Pairing of 4 active neutrons in the sd and f7/2 orbits above ¹⁶O: quasi-spin bounds

Above a frozen core, the model keeps four levels (d5/2, s1/2, d3/2, f7/2) at ε = 0, 0.9, 5.1, 10 MeV, with room for Ω = 3, 1, 2, 4 time-reversed pairs. All 4 neutrons are paired (seniority 0). With p_j pairs in level j, and S₊ = Σ S_j₊ creating a pair in any state,
H = 1.8 p₂ + 10.2 p₃ + 20 p₄ − G S₊S₋, G = 1.5 MeV.
Bound the lowest energy E in this sector.

Bounds are rounded outwards (lower ones down, upper ones up), and the terms that go into them to the safe side. Gaps come from the printed numbers, unless stated otherwise.

The levels are quasi-spins 3/2, 1/2, 1, 2, with S_j₊S_j₋ = p_j(Ω_j − p_j + 1). The Fermi sea p = (2, 0, 0, 0) gives E ≤ 0 − 1.5·(2·2) = −6. The total quasi-spin is ≤ 5, so its Casimir gives S₊S₋ ≤ 2·9 = 18 and E ≥ 0 − 1.5·18 = −27. The state φ that attains 18 fills each level to 1/5, and has energy (1/5)·102.2 − 27 ≤ −6.56.

Schur complement. The state φ draws 2 of 10 places without replacement, so its energy variance is (2·8/9)·[1811.32/10 − (102.2/10)²] ≤ 136.327. Orthogonal to φ the quasi-spin is ≤ 4, so S₊S₋ ≤ 1·8 and H ≥ 0 − 1.5·8 = −12. The lower root of (−6.56 − E)(−12 − E) = 136.327 gives E ≥ −21.27.

Cauchy–Schwarz. With weights w = 0.422, 0.176, 0.177, 0.225 of sum 1, S₊S₋ ≤ Σ S_j₊S_j₋/w_j, so H ≥ Σ f_j(p_j) with convex f_j:
f₁ = −(1.5/0.422) p(4 − p), increments −10.66, −3.55, 3.55
f₂ = 1.8 p − (1.5/0.176) p(2 − p), increments −6.72
f₃ = 10.2 p − (1.5/0.177) p(3 − p), increments −6.75, 10.20
f₄ = 20 p − (1.5/0.225) p(5 − p), increments −6.67, 6.67, 20.00, 33.33
The 2 smallest increments end at −6.75 (next: −6.72) and give p = (1, 0, 1, 0), so E ≥ −10.664 + 0 − 6.75 + 0 ≥ −17.42.

Two-level pieces. Write H as a sum of three pieces, each with one step of the spectrum and a share of G, so that E is at least the sum of their minima. With q pairs above level k, a piece is tridiagonal in q, for two quasi-spins that Perron–Frobenius makes maximal.
k | piece | quasi-spins | q | lowest ≥
1 | 1.8 q − 0.195 S₊S₋ | 3/2, 7/2 | 0 to 2 | −1.730
2 | 8.4 q − 0.78 S₊S₋ | 2, 3 | 0 to 2 | −7.821
3 | 9.8 q − 0.525 S₊S₋ | 3, 2 | 0 to 2 | −6.308
Piece 1 has diagonal (−0.78, −0.15, 1.26) and off-diagonal −0.195·(√28, 6). Shifted by 1.730, its pivots are 0.950, 0.459, 0.0094 > 0.
Piece 2 has diagonal (−4.68, 0.6, 9) and off-diagonal −0.78·(6, √40). Shifted by 7.821, its pivots are 3.14, 1.45, 0.014 > 0.
Piece 3 has diagonal (−5.25, 4.55, 16.45) and off-diagonal −0.525·(√40, 6). Shifted by 6.308, its pivots are 1.06, 0.437, 0.073 > 0.
Summing all three, E ≥ −15.86.

Barta. No off-diagonal element of H is positive, so E is at least the least local energy Hψ/ψ of any ψ > 0. With the amplitude Π x_j^p_j on each placement of the 2 pairs, Hψ/ψ = Σ 2ε_j p_j − G[2 + (Σ p_j/x_j)(Σ (Ω_j − p_j) x_j)]. For x = 1, 0.83, 0.469, 0.311, the five lowest of the 9 fillings p and the highest are
(0, 0, 2, 0): 20.4 − 1.5·(2 + 4.2644·5.074) ≥ −15.057
(2, 0, 0, 0): 0 − 1.5·(2 + 2·4.012) ≥ −15.036
(1, 1, 0, 0): 1.8 − 1.5·(2 + 2.20482·4.182) ≥ −15.031
(0, 0, 0, 2): 40 − 1.5·(2 + 6.4309·5.39) ≥ −14.994
(0, 0, 1, 1): 30.2 − 1.5·(2 + 5.3477·5.232) ≥ −14.769
(1, 0, 0, 1): 20 − 1.5·(2 + 4.2155·4.701) ≥ −12.726
So E ≥ −15.057.

The projected BCS state (S₁₊ + 0.84 S₂₊ + 0.45 S₃₊ + 0.29 S₄₊)²|0⟩/2! has a squared norm of about 8.08, the t² coefficient of (1 + t)³ (1 + 0.7056 t) (1 + 0.2025 t)² (1 + 0.0841 t)⁴. It has ⟨p⟩ ≈ 1.28, 0.327, 0.213, 0.182 and, from unrounded values, Σ 2ε_j⟨p_j⟩ ≤ 6.38801 and ⟨S₊S₋⟩ ≥ 13.942995, so E ≤ 6.38801 − 1.5·13.942995 ≤ −14.5264. Barta's least and greatest local energies Hψ/ψ for a converged ψ > 0 (9 components, 10 ms) give −14.5335 ≤ E ≤ −14.5334, with ⟨p⟩ ≈ 1.28, 0.326, 0.214, 0.179. That upper bound is a gain of 8.5334 MeV on the sea, of which this projected state misses 0.082%.

The column G = 1.5 gives the gap from each lower bound above to −14.5334, as a share of that gain. The other two use their own gains, and retuned, unrounded bounds.
method | G = 0.375 | G = 1.5 | G = 6 | time
Casimir | 772% | 146% | 28% | <1 ms
Schur | 1147% | 79% | 1.4% | <1 ms
Cauchy–Schwarz | 8.4% | 34% | 19% | 30 ms
two-level pieces | 88% | 16% | 0.81% | 20 ms
Barta | 17% | 6.1% | 0.40% | 10 ms